Casimir bounds for spins 1/2 and 5/2 on a polyhedron of 16 triangles and 1 quadrilateral

Sites 1, 4, 5, 7, 8, 10 have spin s = 1/2; sites 2, 3, 6, 9, 11 have spin s = 5/2. H = Σ J Sᵢ·Sⱼ over 26 bonds:
J = 3 on 1–2, 1–3, 2–7, 2–8, 3–4, 3–5, 4–11, 5–6, 5–11, 6–7, 7–9, 8–9, 9–10, 10–11
J = 2 on 2–3, 9–11
J = 1 on 1–4, 1–8, 2–6, 3–6, 4–5, 4–10, 6–9, 6–11, 7–8, 8–10
Bound E₀, the lowest of its 497,664 energies, by splitting H into solvable pieces.

Bounds, including those in the coupled state's steps, are rounded outwards (lower ones down, upper ones up). Gaps, the slack and its shares come from the printed numbers.

If H is a sum of pieces, E₀ is at least the sum of their lowest eigenvalues. S(A) sums the spins on the sites A, so S(A)² = Σ s(s+1) + 2Σ Sᵢ·Sⱼ. Two such spins of sizes a and b, coupled to c (written a ⊗ b → c), have S(A)·S(B) = [c(c+1) − a(a+1) − b(b+1)]/2. Images are under the 4 symmetries generated by (2 3)(4 8)(5 7)(9 11) and (1 10)(2 9)(3 11).

Minimizing each bond, E₀ ≥ −14×3×(1/2)×(5/2 + 1) − 6×(1/2)×(1/2 + 1) − 2×2×(5/2)×(5/2 + 1) − 4×(5/2)×(5/2 + 1) = −148. That would need S₆·S(2,3,5,7,9,11) = −4×8.75 − 2×1.75 = −38.5, below its minimum −30.

A star is a site with some of its neighbours. A linear program shares the couplings among stars:
  S₂·S(1,3,6,8) ≥ −(5/2)×(6 + 1) = −17.5; likewise S₃·S(1,2,4,6), S₉·S(6,8,10,11) and S₁₁·S(4,6,9,10)
  S₄·S(1,3,10,11) ≥ −(1/2)×(6 + 1) = −3.5; likewise S₈·S(1,2,9,10)
  S₄·S(3,5,11) ≥ −(1/2)×(11/2 + 1) = −3.25; likewise S₈·S(2,7,9)
  3 S₅·S(3,6,11) ≥ −3×(1/2)×(15/2 + 1) = −12.75; likewise S₇·S(2,6,9)
  2 S₁·S(2,3) ≥ −2×(1/2)×(5 + 1) = −6; likewise S₁₀·S(9,11)
Pairs in several pieces get their full J: 2 + 1 = 3 on 1–2; 2×1 = 2 on 2–3; 3×1 = 3 on 2–8 (and pairs equivalent by symmetry). So E₀ ≥ −4×17.5 − 2×3.5 − 2×3.25 − 2×12.75 − 2×6 = −121. No weights do better: ⟨Sᵢ·Sⱼ⟩ = −1.5 on 1–2, 2–8; −0.25 on 1–4, 4–5; −7.875 on 2–3; −6.625 on 2–6; −1.25 on 2–7; −1.75 on 5–6 (and images) obeys all such inequalities at this energy. But it makes S(2,3,6)² = 26.25 + 2×(−7.875 − 2×6.625) = −16, below its minimum 0.75.

Adding triangles:
  S₄·S(1,3,11) ≥ −(1/2)×(11/2 + 1) = −3.25; likewise S₄·S(3,10,11), S₈·S(1,2,9) and S₈·S(2,9,10)
  S₄·S(3,5,11) ≥ −(1/2)×(11/2 + 1) = −3.25; likewise S₈·S(2,7,9)
  3 S₅·S(3,6,11) ≥ −3×(1/2)×(15/2 + 1) = −12.75; likewise S₇·S(2,6,9)
  2 S₁·S(2,3) ≥ −2×(1/2)×(5 + 1) = −6; likewise S₁₀·S(9,11)
  0.5 S(1,2,3)² ≥ 0.5×(1/2)×(3/2) = 0.375; likewise S(9,10,11)²
  0.5 S(2,3,6)² ≥ 0.5×(1/2)×(3/2) = 0.375; likewise S(6,9,11)²
Pairs in several pieces get their full J: 2 + 1 = 3 on 1–2; 2×1 = 2 on 2–3; 3×1 = 3 on 2–8 (and pairs equivalent by symmetry). Subtract the squares' s(s+1) terms, 1×0.75 + 5×8.75 = 44.5. So E₀ ≥ −4×3.25 − 2×3.25 − 2×12.75 − 2×6 + 2×0.375 + 2×0.375 − 44.5 = −100. Bicliques such as S(2,9)·S(6,7,8) gain nothing.

S(A)², S(B)² and S(A)·S(B) commute, so mixed pieces are solvable too, bonded or not:
  S₅·S(3,4,6,11) + (1/20) S(3,4,6,11)² is least at 1/2 ⊗ 5 → 9/2: (−3) + (1/20)×30 = −3/2 [2 images]
  (18/25) S(1,6)·S(2,3) + (29/40) S(2,3)² is least at 3 ⊗ 1 → 2: (18/25)×(−4) + (29/40)×2 = −143/100 [2 images]
  S₄·S(1,3,11) + (9/200) S(1,3,11)² is least at 1/2 ⊗ 11/2 → 5: (−13/4) + (9/200)×(143/4) = −1313/800 [4 images]
  2 S₅·S(3,6,11) + (9/100) S(3,6,11)² is least at 1/2 ⊗ 11/2 → 5: 2×(−13/4) + (9/100)×(143/4) = −1313/400 [2 images]
  (219/100) S₁·S(2,3) + (11/40) S(2,3)² is least at 1/2 ⊗ 1 → 1/2: (219/100)×(−1) + (11/40)×2 = −41/25 [2 images]
  (9/10) S₄·S(3,11) − (23/100) S(3,11)² is least at 1/2 ⊗ 5 → 9/2: (9/10)×(−3) − (23/100)×30 = −48/5 [2 images]
  −(9/100) S₁·S₉ ≥ −(9/100)×(1/2)×(5/2) = −9/80; likewise S₁·S₁₁, S₂·S₁₀ and S₃·S₁₀
  −(1/10) S₄·S₆ ≥ −(1/10)×(1/2)×(5/2) = −1/8; likewise S₆·S₈
Pairs in several pieces get their full J: 219/100 + 18/25 + 9/100 = 3 on 1–2; 9/100 − 9/100 = 0 on 1–9; 29/20 + 11/20 = 2 on 2–3; 18/25 + 9/50 + 1/10 = 1 on 2–6; 2 + 1 = 3 on 2–7, 5–6; 2×1 + 9/10 + 1/10 = 3 on 2–8; 9/50 + 1/10 + 2×9/100 − 23/50 = 0 on 2–9; 1/10 − 1/10 = 0 on 4–6 (and pairs equivalent by symmetry). Subtract the squares' s(s+1) terms, (7/25)×(3/4) + (107/25)×(35/4) = 1883/50. So E₀ ≥ −2×3/2 − 2×143/100 − 4×1313/800 − 2×1313/400 − 2×41/25 − 2×48/5 − 4×9/80 − 2×1/8 − 1883/50 = −7983/100.

Any state's mean energy bounds E₀ from above. A collinear state with 2, 4, 5, 9 down frustrates 1–3, 1–8, 3–6, 4–5, 6–7, 6–11, 7–8, 8–10, 10–11 and gives −2×12.5 − 2×6.25 − 11×3.75 − 2×0.25 + 4×0.25 + 3×3.75 + 2×6.25 = −54.5. In a coupled state Sᵢ acts as gᵢS(A) (projection theorem), with g = 1 at first. Joining A to B adds the energy K times the product S(A)·S(B), where K = Σ J gᵢgⱼ over the bonds between them:
  Align S(1,6,10) to 7/2: g = 1/7 for s = 1/2 and 5/7 for s = 5/2.
  Align S(2,9) to 5: g = 1/2.
  Align S(3,11) to 5: g = 1/2.
  S(2,9) with S₈, 5 ⊗ 1/2 → 9/2: product (24.75 − 30 − 0.75)/2 = −3, K = 2×3×(1/2) = 3, energy −9; g scales by (30 − 3)/24.75 = 12/11 and −1/11.
  S(3,11) with S₄, 5 ⊗ 1/2 → 9/2: product (24.75 − 30 − 0.75)/2 = −3, K = 2×3×(1/2) = 3, energy −9; g scales by (30 − 3)/24.75 = 12/11 and −1/11.
  S(2,8,9) with S₅, 9/2 ⊗ 1/2 → 5: product (30 − 24.75 − 0.75)/2 = 2.25, K = 0, energy 0; g scales by (24.75 + 2.25)/30 = 9/10 and 1/10.
  S(3,4,11) with S₇, 9/2 ⊗ 1/2 → 5: product (30 − 24.75 − 0.75)/2 = 2.25, K = 0, energy 0; g scales by (24.75 + 2.25)/30 = 9/10 and 1/10.
  S(2,5,8,9) with S(3,4,7,11), 5 ⊗ 5 → 3: product (12 − 30 − 30)/2 = −24, K = 2×2×(27/55)×(27/55) + 4×3×(1/10)×(27/55) + 2×1×(−9/110)×(1/10) = 9297/6050, energy < −36.880; g scales by 1/2 and 1/2.
  S(1,6,10) with S(2,3,4,5,7,8,9,11), 7/2 ⊗ 3 → 1/2: product (0.75 − 15.75 − 12)/2 = −13.5, K = 4×3×(1/7)×(27/110) + 4×1×(−9/220)×(1/7) + 4×1×(27/110)×(5/7) + 2×3×(1/20)×(5/7) = 1011/770, energy < −17.725.
So E₀ ≤ −2×9 − 36.880 − 17.725 = −72.605, with S = 1/2.

method | certified E₀ | relative gap to −75.324
26 bonds | ≥ −148.000 | 96.5%
+ 257 stars | ≥ −121.000 | 61%
+ 16 triangles | ≥ −100.000 | 33%
+ 29 bicliques | ≥ −100.000 | 33%
20 pieces as above | ≥ −79.830 | 6.0%
best mixed pieces found on pairs, ≤ 6 connected sites, stars or bicliques (0.3 s) | ≥ −78.937 | 4.8%
SDP, ⟨O†O⟩ ≥ 0 for O linear in the spins (20 moments, <0.1 s) | ≥ −107.088 | 42%
SDP, O quadratic (361 moments, 0.2 s) | ≥ −76.259 | 1.2%
collinear | ≤ −54.500 | 28%
coupled | ≤ −72.605 | 3.6%
matrix-product state (80 multiplets kept, S = 1/2, 0.7 s) | ≤ −75.324 | 0

Uncertified ⟨Sᵢ·Sⱼ⟩, averaged over images, in the matrix-product state (coupled state in brackets): −0.59 (−0.47) on 1–2, 0.07 (0.08) on 1–4, −6.23 (−5.78) on 2–3, −2.32 (−2.37) on 2–6, −1.23 (−1.18) on 2–7, −1.46 (−1.50) on 2–8, 0.22 (0.20) on 4–5, −0.40 (−0.48) on 5–6. The last split's slack, −75.324 + 79.83 = 4.506, divides among its pieces by how far their means in that state (from unrounded correlations) exceed their minima:
piece | mean | minimum | share with images
0.72 S(1,6)·S(2,3) + 0.725 S(2,3)² | −0.55 | −1.43 | 39%
2.19 S₁·S(2,3) + 0.275 S(2,3)² | −1.21 | −1.64 | 19%
0.9 S₄·S(3,11) − 0.23 S(3,11)² | −9.21 | −9.6 | 17%
−0.09 S₁·S₉ | 0.03 | −0.1125 | 13%
−0.1 S₄·S₆ | −0.036 | −0.125 | 4%
2 S₅·S(3,6,11) + 0.09 S(3,6,11)² | −3.202 | −3.2825 | 4%
S₄·S(1,3,11) + 0.045 S(1,3,11)² | −1.612 | −1313/800 | 3%
S₅·S(3,4,6,11) + 0.05 S(3,4,6,11)² | −1.464 | −1.5 | 2%
Rounding makes the shares total 101%.